Building the Kantorovich potential of three dipoles on 6 sites of a Lieb lattice

A finite lattice model has three dipoles, at most one per site. The sites are A (1,0), B (0,1), C (1,1), D (2,1), E (1,2), F (1,3):

    A
  B C D
    E
    F

The dipolar pair energy 216/r³ is rounded to w = 216, 76, 27, 19, 8 at squared distances r² = 1, 2, 4, 5, 9. The mean occupations are ρ = A 0.9, B 0.5, C 0.6, D 0.5, E 0.3, F 0.2. A plan is a mixture of configurations (lists of occupied sites) with these means, and V is the least mean repulsion of any plan. No quantum state with these occupations has less.

The pair energies are
   B   C   D   E   F
A 76 216  76  27   8
B    216  27  76  19
C        216 216  27
D             76  19
E                216

Given any potential u on the sites, call a configuration's repulsion minus its sum of u its net energy. If c is the lowest of the 20 net energies, averaging gives V ≥ c + Σ u_i ρ_i. Start from the Hartree potential Σ_{j≠i} w_ij ρ_j, rounded: u = A 215, B 238, C 481, D 238, E 273, F 107. The lowest is BDE, with c = 179 − 238 − 238 − 273 = −570, so V ≥ −570 + 823.4 = 253.4.

If every lowest configuration has at most k dipoles in a set S, but ρ(S) > k, raising u on S by δ gains δ(ρ(S) − k), until a fuller configuration ties. Each step scans many sets for an S with a large gain. It lists the configurations that are lowest, then one that ties with them soonest and its present net energy.
1. S = ABCD has ρ = 2.5 but gets 2 from BDE. ABD has 3 there, at 179 − 215 − 238 − 238 = −512, so δ = 58. Now u = (273, 296, 539, 296, 273, 107), c = −686, V ≥ 282.4.
2. S = ACE has ρ = 1.8 but gets 1 from ABD, BDE. ACF has 2 there, at 251 − 273 − 539 − 107 = −668, so δ = 18. Now u = (291, 296, 557, 296, 291, 107), c = −704, V ≥ 296.8.
3. S = ABCE has ρ = 2.3 but gets 2 from ABD, ACF, BDE. ABE has 3 there, at 179 − 291 − 296 − 291 = −699, so δ = 5. Now u = (296, 301, 562, 296, 296, 107), c = −714, V ≥ 298.3.
4. S = ACDE has ρ = 2.3 but gets 2 from ABD, ABE, ACF, BDE. ADE has 3 there, at 179 − 296 − 296 − 296 = −709, so δ = 5. Now u = (301, 301, 567, 301, 301, 107), c = −724, V ≥ 299.8.
5. S = BC has ρ = 1.1 but gets at most 1 from ABD, ABE, ACF, ADE, BDE. BCF has 2 there, at 262 − 301 − 567 − 107 = −713, so δ = 11. Now u = (301, 312, 578, 301, 301, 107), c = −735, V ≥ 300.9.
6. S = ACDE has ρ = 2.3 but gets at most 2 from ABD, ABE, ACF, BCF, BDE. ADE has 3 there, at 179 − 301 − 301 − 301 = −724, so δ = 11. Now u = (312, 312, 589, 312, 312, 107), c = −757, V ≥ 304.2.
7. S = BC has ρ = 1.1 but gets at most 1 from ABD, ABE, ACF, ADE, BDE. BCD has 2 there, at 459 − 312 − 589 − 312 = −754, so δ = 3. Now u = (312, 315, 592, 312, 312, 107), c = −760, V ≥ 304.5.
8. S = ACDE has ρ = 2.3 but gets 2 from ABD, ABE, ACF, BCD, BDE. ACE has 3 there, at 459 − 312 − 592 − 312 = −757, so δ = 3. Now u = (315, 315, 595, 315, 315, 107), c = −766, V ≥ 305.4.

The lowest configurations can now be mixed into ρ, and such a plan attains the bound:
probability | configuration | repulsion | sum of u
0.4 | ABD | 76 + 76 + 27 = 179 | 945
0.3 | ACE | 216 + 27 + 216 = 459 | 1225
0.2 | ACF | 216 + 8 + 27 = 251 | 1017
0.1 | BCD | 216 + 27 + 216 = 459 | 1225
Hence V = 0.4·179 + 0.3·459 + 0.2·251 + 0.1·459 = 305.4, which is 106.4 below the mean field, Σ_{i<j} w_ij ρ_i ρ_j = 411.8. Relative to that 106.4, the gap was 49% initially, 8.1% after step 2, 5.3% after step 4, 1.1% after step 6 and 0.85% after step 7.

Other starting points would have given:
trial potential | u, rounded | lowest | V ≥ | gap
zero | 0, 0, 0, 0, 0, 0 | BDF | 65 | 226%
the Fermi–Amaldi potential, 2/3 of Σ_{j≠i} w_ij ρ_j | 144, 159, 320, 159, 182, 71 | BDF | 225.4 | 75%
the potential of ρ less the one unit of charge nearest the site (its own first) | 194, 130, 394, 130, 122, 29 | ACF | 217.4 | 83%